Replacing the long-range repulsion in an 11-dot piece of the triangular lattice by a short-range lower bound

The dots, with one orbital each, lie on a triangular grid:

   1
 2   3   4   5
       6       7   8
         9  10  11

The 15 nearest-neighbour bonds are 1–2–3–4–5, 7–8, 9–10–11, 1–3, 3–6, 4–6, 5–7, 6–9, 7–10, 7–11 and 8–11. The Hamiltonian is H = −t Σ hᵢⱼ + U Σ nᵢ↑nᵢ↓ + Σ Vᵢⱼnᵢnⱼ, where hᵢⱼ = Σσ (c†ᵢσ cⱼσ + h.c.) hops along a bond. Here t = 1 and U = 8, so energies are in units of t. The last sum has each pair of dots once. At r spacings apart, Vᵢⱼ is 1.6/r rounded to 0.01.

E₀ is the lowest energy of this finite extended Hubbard model with three electrons. How much of the repulsion can a short-range model keep, while staying below it as an operator?

Bounds are rounded outwards (lower ones down, upper ones up), and the uniform repulsion W is rounded down. Errors come from the printed numbers.

Up to one-body terms the repulsion is ½Σᵢⱼ Vᵢⱼnᵢnⱼ, with Vᵢᵢ = U. Some of its rows are:
dot 1: 8.00, 1.60, 1.60, 0.92, 0.60, 0.80, 0.46, 0.37, 0.53, 0.44, 0.37
dot 2: 1.60, 8.00, 1.60, 0.80, 0.53, 0.92, 0.44, 0.35, 0.60, 0.46, 0.37
dot 3: 1.60, 1.60, 8.00, 1.60, 0.80, 1.60, 0.60, 0.44, 0.80, 0.60, 0.46
dot 4: 0.92, 0.80, 1.60, 8.00, 1.60, 1.60, 0.92, 0.60, 0.92, 0.80, 0.60
dot 5: 0.60, 0.53, 0.80, 1.60, 8.00, 0.92, 1.60, 0.92, 0.80, 0.92, 0.80
dot 6: 0.80, 0.92, 1.60, 1.60, 0.92, 8.00, 0.80, 0.53, 1.60, 0.92, 0.60

Put xᵢ = nᵢ − ρᵢ, with ρ = (0.31, 0.3, 0.39, 0.25, 0.14, 0.26, 0.35, 0.24, 0.16, 0.26, 0.34) rounded from the density of H's numerical ground state and adjusted so that Σxᵢ = 0; all eigenvalues below are on such neutral vectors. If V − W is positive semidefinite on them, dropping ½x·(V − W)x can only lower the energy. This is Onsager's argument, and it leaves the repulsion W and a one-body potential. The simpler model's ground state, tried in the full H, also gives an upper bound. A uniform on-site W can be as large as V's least eigenvalue, 5.798, whose charge pattern is (0.03, −0.04, −0.01, −0.33, 0.33, 0.35, −0.46, 0.21, −0.40, 0.47, −0.16). With W = 5.79, the dropped term's mean in H's numerical ground state is spread over V's eigenvectors as follows.

eigenvalue v | ⟨x²⟩ along it | ½(v − 5.79)⟨x²⟩
5.798 | 0.2406 | 0.001
5.910 | 0.2826 | 0.017
6.076 | 0.2701 | 0.039
6.207 | 0.2886 | 0.060
6.404 | 0.2832 | 0.087
6.602 | 0.2376 | 0.096
6.972 | 0.2181 | 0.129
7.930 | 0.1625 | 0.174
8.305 | 0.1413 | 0.178
10.531 | 0.0751 | 0.178

A small semidefinite program then chooses, for each of three ranges, a W that is positive semidefinite on neutral vectors and makes that mean nearly least, and V − W ⪰ 0 is checked exactly after rounding. The longest-ranged W is not shown. The table has each entry where some W isn't 0.

dot or pair | V | W on-site | W up to one bond
1 | 8.00 | 6.33 | 7.36
2 | 8.00 | 6.31 | 7.37
3 | 8.00 | 5.90 | 6.86
4 | 8.00 | 5.84 | 6.51
5 | 8.00 | 5.57 | 6.90
6 | 8.00 | 5.79 | 6.48
7 | 8.00 | 5.96 | 6.76
8 | 8.00 | 5.98 | 6.84
9 | 8.00 | 5.75 | 6.91
10 | 8.00 | 5.39 | 6.89
11 | 8.00 | 6.28 | 6.99
1–2 | 1.60 | 0 | 1.06
1–3 | 1.60 | 0 | 0.78
2–3 | 1.60 | 0 | 0.78
3–4 | 1.60 | 0 | 0.43
3–6 | 1.60 | 0 | 0.42
4–5 | 1.60 | 0 | 0.54
4–6 | 1.60 | 0 | 0.36
5–7 | 1.60 | 0 | 0.56
6–9 | 1.60 | 0 | 0.52
7–8 | 1.60 | 0 | 0.58
7–10 | 1.60 | 0 | 0.53
7–11 | 1.60 | 0 | 0.58
8–11 | 1.60 | 0 | 0.63
9–10 | 1.60 | 0 | 0.66
10–11 | 1.60 | 0 | 0.65

Each interacting model's energy is certified by Cholesky factorization in every spin sector, in about 0.07 s. The best determinant found gives −4.803, which is 0.368 above the last row's upper bound. Errors are measured from that bound, as shares of this correlation energy.

W | largest eigenvalue of V − W | dropped term's mean in H's state | Σ⟨nᵢ↑nᵢ↓⟩ in the simpler model | E₀ ≥ | E₀ ≤ | lower bound's error
none (Hartree) | 10.53 | 7.327 | 0.19 | −13.061 | −4.067 | 2144%
uniform on-site | 4.74 | 0.959 | 0.05 | −6.190 | −5.101 | 277%
on-site | 4.51 | 0.788 | 0.05 | −6.032 | −5.085 | 234%
up to one bond | 2.00 | 0.224 | 0.04 | −5.402 | −5.166 | 63%
up to two bonds | 0.30 | 0.060 | 0.04 | −5.233 | −5.171 | 17%
all of V | 0.00 | 0.000 | 0.04 | −5.172 | −5.171 | –

Cutting V off in the fluctuations x, while keeping the one-body potential, isn't safe. Taking U alone or U and the bonds' Vᵢⱼ as W leaves least eigenvalues of −2.20 and −2.28 in V − W, and gives energies of about −3.743 and −4.944, both above E₀.